Stability against breakup of charges (+3, +3, −2, −2) of masses (1.5, 1, 1, 1) in a plane

Four point charges move in a continuous plane, with H = Σ pᵢ²/2mᵢ + Σᵢ<ⱼ qᵢqⱼ/rᵢⱼ and ħ = 1. Particles 1 to 4 have charges +3, +3, −2, −2 and masses 1.5, 1, 1, 1. E is the bottom of the spectrum, at zero total momentum, with identical particles symmetric in space. Labels such as 13 name groups of particles. Is there a bound state, and by how much?

All bounds are rounded outwards (lower ones down, upper ones up), with T and the required −V rounded up. Percentages come from the printed numbers and, except the first trial function's, are rounded down.

By the HVZ theorem the continuum starts at the lowest breakup into two fragments. A trial energy proves binding only against lower bounds on those. A fragment with no attraction counts as 0, and a pair with attraction −g/r and ν = 1/mᵢ + 1/mⱼ has −2g²/ν. Triples are bounded below by a verified local energy (Barta) or by their pairs. Upper bounds come from Gaussians or from their own breakups. Rounded outwards:
13, 14: g = 6, ν = 5/3, energy −43.2
23, 24: g = 6, ν = 2, energy −36
123, 124: [−43.259, −43.200], not shown to be below its pair 13
134: [−58.563, −58.274], at least 34% below its pair 13
234: [−49.163, −48.904], at least 35% below its pair 23

The breakups, up to symmetry, are:
fragments | their charges | energy
13 + 24 | +1, +1 | −79.2
134 + 2 | −1, +3 | [−58.563, −58.274]
234 + 1 | −1, +3 | [−49.163, −48.904]
123 + 4 | +4, −2 | [−43.259, −43.200]
12 + 34 | +6, −4 | 0
The lowest is 13 + 24.

A first trial function is exp(−Σ aᵢⱼrᵢⱼ²), with a₁₃ = a₁₄ = 11, a₂₃ = a₂₄ = 2.7 and the rest zero. Its kinetic energy is Σaν ≈ (2 × 11 × 5/3 + 2 × 2.7 × 2) ≈ 47.5. Each ⟨1/r⟩ is √(2π/Ω), where Ω is the pair's resistance in a network of conductances aᵢⱼ: Ω₁₂ = 0.2306, Ω₁₃ = Ω₁₄ = 0.08195, Ω₂₃ = Ω₂₄ = 0.2217, Ω₃₄ = 0.1460. The potential energy is 9 × 5.220 − 12 × 8.756 − 12 × 5.324 + 4 × 6.560 ≈ −95.7. The total, about −48.2, is 39% short of −79.200.

Sums of such Gaussians, symmetrized and with every aᵢⱼ locally optimized as a random search adds terms, under a growing cap on their widths, give in ball arithmetic the upper bounds U. Margins are relative, and rounded down.
Gaussians | U | margin below −79.200 | seconds
1 | −61.5 | −22.4% | 0.08
3 | −74.4 | −6.07% | 0.3
8 | −78.2 | −1.27% | 0.9
20 | −82.618 | 4.31% | 1.8
60 | −83.027 | 4.83% | 3.9
200 | −83.062 | 4.87% | 15

U first passes −79.200 with 20 Gaussians. The system is bound, by at least 3.86. A separate splitting of H into triples gives E ≥ −97.40, so the binding energy is at most 18.2.

In the last trial state (⟨1/r⟩ is rounded so as to raise the energy, and ⟨r⟩ is uncertified):
pairs | qᵢqⱼ | ⟨1/r⟩ | ⟨r⟩ | ⟨r⟩ of the pair alone
12 | +9 | 4.5826 | 0.321 | –
13, 14 | −6 | 10.517 | 0.213 | 0.139
23, 24 | −6 | 8.6887 | 0.243 | 0.167
34 | +4 | 5.7763 | 0.288 | –
Its potential energy is thus V ≤ −166.11, and its kinetic energy is found to be T ≤ 28.216/m₁ + 18.219/m₂ + 23.017/m₃ + 23.017/m₄. For other masses the same state, best dilated, gives E ≤ −V²/(4T). That proves binding if it's below each breakup whose fragments don't have opposite charges, since a 1/r tail binds any that do. For example:
change | T | E ≤ | those breakups ≥ | verdict
m₁ × 0.8 | 87.767 | −78.59 | −75.28 (13 + 24) | bound
m₁ × 1.25 | 79.302 | −86.98 | −82.96 (13 + 24) | bound
m₂ × 0.8 | 87.619 | −78.72 | −75.20 (13 + 24) | bound
m₂ × 1.25 | 79.420 | −86.85 | −83.20 (13 + 24) | bound
m₃ × 0.8 | 88.818 | −77.66 | −75.20 (14 + 23) | bound
m₃ × 1.25 | 78.461 | −87.91 | −85.10 (13 + 24) | bound
m₃ and m₄ × 0.8 | 94.573 | −72.93 | −69.57 (13 + 24) | bound
m₃ and m₄ × 1.25 | 73.857 | −93.39 | −89.10 (13 + 24) | bound
At the original masses it's enough that −V ≥ 162.22 > √(4 × 83.064 × 79.200). The repulsions add up to at most 64.35 and can only raise thresholds, so they could all be 6.0% stronger.